An SU(N) antiferromagnet on a triangle with three tails

Each site has one of N colours A, B, …, and Pᵢⱼ swaps two sites. Enclose the lowest eigenvalue E₀ of
  (a) H = P₁₂ + P₁₃ + P₁₄ + 4P₂₃ + P₂₅ + P₃₆, with N = 3
  (b) H = P₁₂ + P₁₃ + 4P₁₄ + P₂₃ + 4P₂₅ + 4P₃₆, with N = 3
  (c) H = 2P₁₂ + 4P₁₃ + 2P₁₄ + 2P₂₃ + P₂₅ + 4P₃₆, with N = 3
  (d) H = P₁₂ + P₁₃ + 2P₁₄ + P₂₃ + 2P₂₅ + 2P₃₆, with N = 3

(a) Each swap is ±1, so E₀ ≥ −9. A group of sites is classified by Young diagrams of at most N rows, written by their row lengths. The sum of the swaps of a new site with the group equals the content of the new box, its column minus its row (Jucys and Murphy). Too few colours forbid the lowest contents. Split H into the left sides of
  P₁₂ + P₂₃ + P₂₅ ≥ −2: site 2's box has content at least 1 − N = −2
  P₁₃ + P₂₃ + P₃₆ ≥ −2: site 3's box has content at least −2
  P₁₄ + 2P₂₃ ≥ −3
The shared terms add up: 2 + 1 + 1 = 4 for P₂₃. So E₀ ≥ −7.

For an upper bound, take the antisymmetric states of colours ABC on sites 1, 2 and 3; AC on sites 4 and 5; A on site 6. A swap is −1 within a group, and between groups its mean is the chance that the two colours agree. So ⟨H⟩ = −1 − 1 + 1/3 + 4·(−1) + 1/3 + 1/3 = −5.

Hence −7 ≤ E₀ ≤ −5, a gap of 25% of the trial energy's depth below the spectrum's mean (at 3). Numerically (uncertified) E₀ ≈ −6.1143, so the upper bound has 56% of the slack.

(b) Each swap is ±1, so E₀ ≥ −15. Split H into the left sides of
  (1/2)(P₁₂ + P₁₃ + P₁₄) ≥ −1: site 1's box has content at least −2
  (1/2)(P₁₂ + P₂₃ + P₂₅) ≥ −1: site 2's box has content at least −2
  (1/2)(P₁₃ + P₂₃ + P₃₆) ≥ −1: site 3's box has content at least −2
  (7/2)P₁₄ + (7/2)P₂₅ + (7/2)P₃₆ ≥ −21/2
Here 7/2 + 1/2 = 4 for P₁₄, P₂₅, P₃₆; 1/2 + 1/2 = 1 for P₁₂, P₁₃, P₂₃. So E₀ ≥ −27/2 = −13.5.

For an upper bound, take the antisymmetric states of colours AC on sites 1 and 4; BC on sites 2 and 5; AB on sites 3 and 6. So ⟨H⟩ = 1/4 + 1/4 + 4·(−1) + 1/4 + 4·(−1) + 4·(−1) = −45/4 = −11.25.

Hence −13.5 ≤ E₀ ≤ −11.25, a gap of 14% of the trial energy's depth below the spectrum's mean (at 5). Numerically E₀ ≈ −12.0000, so the lower bound has 67% of the slack.

(c) Each swap is ±1, so E₀ ≥ −15. Split H into the left sides of
  2(P₁₂ + P₁₃ + P₁₄) ≥ −4: site 1's box has content at least −2
  2(P₁₃ + P₂₃ + P₃₆) ≥ −4: site 3's box has content at least −2
  P₂₅ + 2P₃₆ ≥ −3
Here 2 + 2 = 4 for P₃₆, P₁₃. So E₀ ≥ −11.

For an upper bound, take the antisymmetric states of colours ABC on sites 1, 3 and 6; ABC on sites 2, 4 and 5. So ⟨H⟩ = 2·(1/3) + 4·(−1) + 2·(1/3) + 2·(1/3) − 1 + 4·(−1) = −7.

Hence −11 ≤ E₀ ≤ −7, a gap of 33% of the trial energy's depth below the spectrum's mean (at 5). Numerically E₀ ≈ −8.9726, so the lower bound has 51% of the slack.

(d) Each swap is ±1, so E₀ ≥ −9. Split H into the left sides of
  (1/2)(P₁₂ + P₁₃ + P₁₄) ≥ −1: site 1's box has content at least −2
  (1/2)(P₁₂ + P₂₃ + P₂₅) ≥ −1: site 2's box has content at least −2
  (1/2)(P₁₃ + P₂₃ + P₃₆) ≥ −1: site 3's box has content at least −2
  (3/2)P₁₄ + (3/2)P₂₅ + (3/2)P₃₆ ≥ −9/2
Here 3/2 + 1/2 = 2 for P₁₄, P₂₅, P₃₆; 1/2 + 1/2 = 1 for P₁₂, P₁₃, P₂₃. So E₀ ≥ −15/2 = −7.5.

For an upper bound, take the antisymmetric states of colours BC on sites 1 and 4; AB on sites 2 and 5; AC on sites 3 and 6. So ⟨H⟩ = 1/4 + 1/4 + 2·(−1) + 1/4 + 2·(−1) + 2·(−1) = −21/4 = −5.25.

Hence −7.5 ≤ E₀ ≤ −5.25, a gap of 27% of the trial energy's depth below the spectrum's mean (at 3). Numerically E₀ ≈ −6.0000, so the lower bound has 67% of the slack.